Grand potential of free fermions on a three-dimensional net with coordination 4, 5 and 7 at T = 1

The infinite net has sites A, B, C and D in each cell (r₁,r₂,r₃). The bonds are A–B, A–C, A–D(0,0,−1), A–D(−1,0,−1), B–C, B–D, B–D(0,1,0), B–D(0,0,−1), C–D, C–D(0,1,0) and their translates, where a bare letter means cell 0. Spinless fermions hop with the one-particle matrix h, whose elements are −1 on every bond, with site energies 2 measured from the chemical potential. With Boltzmann's constant 1, bound W = 1 − T ln 2 − Ω, where Ω is the grand potential per site.

Bounds are rounded outwards (lower ones down, upper ones up), and the gaps between them come from the printed numbers. The factor by which the site weights grow is rounded up to a multiple of 1/2.

Over h's eigenvalues ε, Ω = ⟨ε⟩/2 − T⟨ln 2cosh(ε/2T)⟩. So W is the mean of g(x) = ln cosh((1/2)√x) over the spectrum of x = h². As a sum of T ln(1 + x/ν²) over Matsubara frequencies ν, g has derivatives of alternating sign. The absolute entries of h map the site weights (4, 5, 4, 6) to (29, 36, 29, 43), at most 15/2 times as much, so x ≤ 225/4.

Summing the squares in a row of hᵏ gives the diagonal of h²ᵏ.
At A, h²: 2² + 4×1² = 8; h⁴: 8² + 4² + 2×3² + 3×2² + 11×1² = 121; h⁶: 28² + 22² + 17² + 16² + 10² + 2×9² + 7×5² + 4×4² + 19×2² + 10×1² = 2400.
At B, h²: 2² + 5×1² = 9; h⁴: 9² + 3×3² + 2² + 17×1² = 129; h⁶: 30² + 2×19² + 18² + 10² + 3×5² + 13×4² + 3×3² + 9×2² + 21×1² = 2413.
At C, h²: 2² + 4×1² = 8; h⁴: 8² + 3×3² + 2² + 12×1² = 107; h⁶: 26² + 2×18² + 16² + 8² + 3×5² + 8×4² + 3² + 12×2² + 18×1² = 1922; h⁸: 107² + 2×80² + 68² + 45² + 32² + 2×31² + 4×27² + 2×26² + 2×25² + 4×12² + 2×11² + 6×9² + 8² + 9×6² + 4×5² + 11×4² + 2×3² + 18×2² + 31×1² = 41451.
At D, h²: 2² + 7×1² = 11; h⁴: 11² + 4² + 6×3² + 5×2² + 8×1² = 219; h⁶: 44² + 22² + 2×19² + 3×18² + 17² + 2×10² + 2×9² + 8² + 3×5² + 4² + 6×3² + 14×2² + 25×1² = 5055.

For k = 0, 1, …, the moments mₖ = ⟨xᵏ⟩ begin 1, 9, 144, 5895/2, 68202, 3369423/2, 86519391/2, 2279680911/2. The means of (225/4 − x)xᵏ begin 189/4, 1449/4, 10305/2, 780759/8, 2151651, 412042611/8.

A Gauss, Radau or Lobatto rule replaces the spectrum by a few weighted nodes with the same moments up to order K, fixing none, one or both ends of x's range as nodes. The others are the roots of a polynomial that is orthogonal under the weight which vanishes at those ends. The rule integrates a Hermite interpolant of g, whose remainder has one sign, so rules with a node at 0 give lower bounds and the others upper bounds.
K = 1: Lobatto gives (21/25) g(0) + (4/25) g(225/4), so W ≥ 0.489.
   Gauss gives g(9), so W ≤ 0.856.
K = 2: Radau gives (7/16) g(0) + (9/16) g(16), so W ≥ 0.745.
   Radau gives (567/583) g(23/3) + (16/583) g(225/4) ≈ 0.7315 + 0.0839, so W ≤ 0.816.
K = 3: Lobatto gives 0.3872 g(0) + 0.6060 g(2290/161) + 0.006763 g(225/4) ≈ 0 + 0.736 + 0.021, so W ≥ 0.757.
   Gauss, from the roots of 14x² − 367x + 1287, gives 0.7298 g(4.170) + 0.270215 g(22.0441) ≈ 0.328 + 0.450, so W ≤ 0.778.
K = 4: Radau, from the roots of 286x² − 9352x + 55967, gives 0.2320 g(0) + 0.59416 g(7.8867) + 0.17387 g(24.81) ≈ 0 + 0.4572 + 0.3137, so W ≥ 0.7709.
   Radau, from the roots of 44338x² − 1084391x + 3478711, gives 0.6941 g(3.798) + 0.30462 g(20.660) + 0.001255 g(225/4) ≈ 0.2877 + 0.4844 + 0.0038, so W ≤ 0.7759.
K = 5: Lobatto, from the roots of x² − 31.4097x + 177.346, gives 0.21592 g(0) + 0.59154 g(7.380) + 0.19231 g(24.03) + 0.00023277 g(225/4) ≈ 0 + 0.4313 + 0.3395 + 0.0007, so W ≥ 0.7715.
   Gauss, from the roots of 77898x³ − 3132346x² + 30582686x − 53790705, gives 0.48283 g(2.2472) + 0.3892 g(11.70) + 0.1280 g(26.26) ≈ 0.1246 + 0.4084 + 0.2400, so W ≤ 0.7730.

Gaps are relative to the last row's midpoint, W ≈ 0.772, and some odd K are skipped.
K | W ≥ | W ≤ | gap/W
6 | 0.77234 | 0.77276 | 0.054%
7 | 0.77239 | 0.77253 | 0.018%
8 | 0.772484 | 0.772518 | 0.0044%
10 | 0.7724951 | 0.7724988 | 0.00048%
12 | 0.77249603 | 0.77249634 | 4.0×10⁻⁵%
These rules and 14 exact moments took 0.6 s. The high-temperature series begins 9/8 − 3/4 + 131/128 − 64413/35840 ≈ −0.3988, with growing terms from the second on. At K = 8, knowing only x ≤ 225/2 gives W ≤ 0.772523, and having no ceiling W ≤ 0.772529, which multiply the gap by 1.1 and 1.3.

Now reverse the hopping's sign on the B–C bonds.
At A, h²: 2² + 4×1² = 8; h⁴: 8² + 5² + 2×4² + 3² + 2×2² + 11×1² = 149; h⁶: 32² + 26² + 2×22² + 15² + 2×13² + 4×7² + 4×6² + 3×5² + 18×2² + 10×1² = 3728.
At B, h²: 2² + 5×1² = 9; h⁴: 9² + 7² + 2×5² + 4² + 3² + 16×1² = 221; h⁶: 42² + 37² + 2×31² + 22² + 16² + 4×8² + 2×7² + 9×6² + 5² + 2×3² + 7×2² + 21×1² = 6565.
At C, h²: 2² + 4×1² = 8; h⁴: 8² + 7² + 3×5² + 11×1² = 199; h⁶: 38² + 37² + 2×30² + 26² + 4×8² + 3×7² + 4×6² + 6×2² + 18×1² = 5878.
At D, h²: 2² + 7×1² = 11; h⁴: 11² + 4×5² + 4² + 2×3² + 4×2² + 8×1² = 279; h⁶: 52² + 2×31² + 2×30² + 22² + 16² + 15² + 2×14² + 2×13² + 7² + 6² + 6×5² + 2×3² + 15×2² + 25×1² = 8459.
The moments become 1, 9, 212, 12315/2, 193434, 12697043/2, …, first differing at m₂. With the same K for both models, it takes K = 3 to prove that this raises Ω, by W ≤ 0.709 against the old bound, W ≥ 0.757.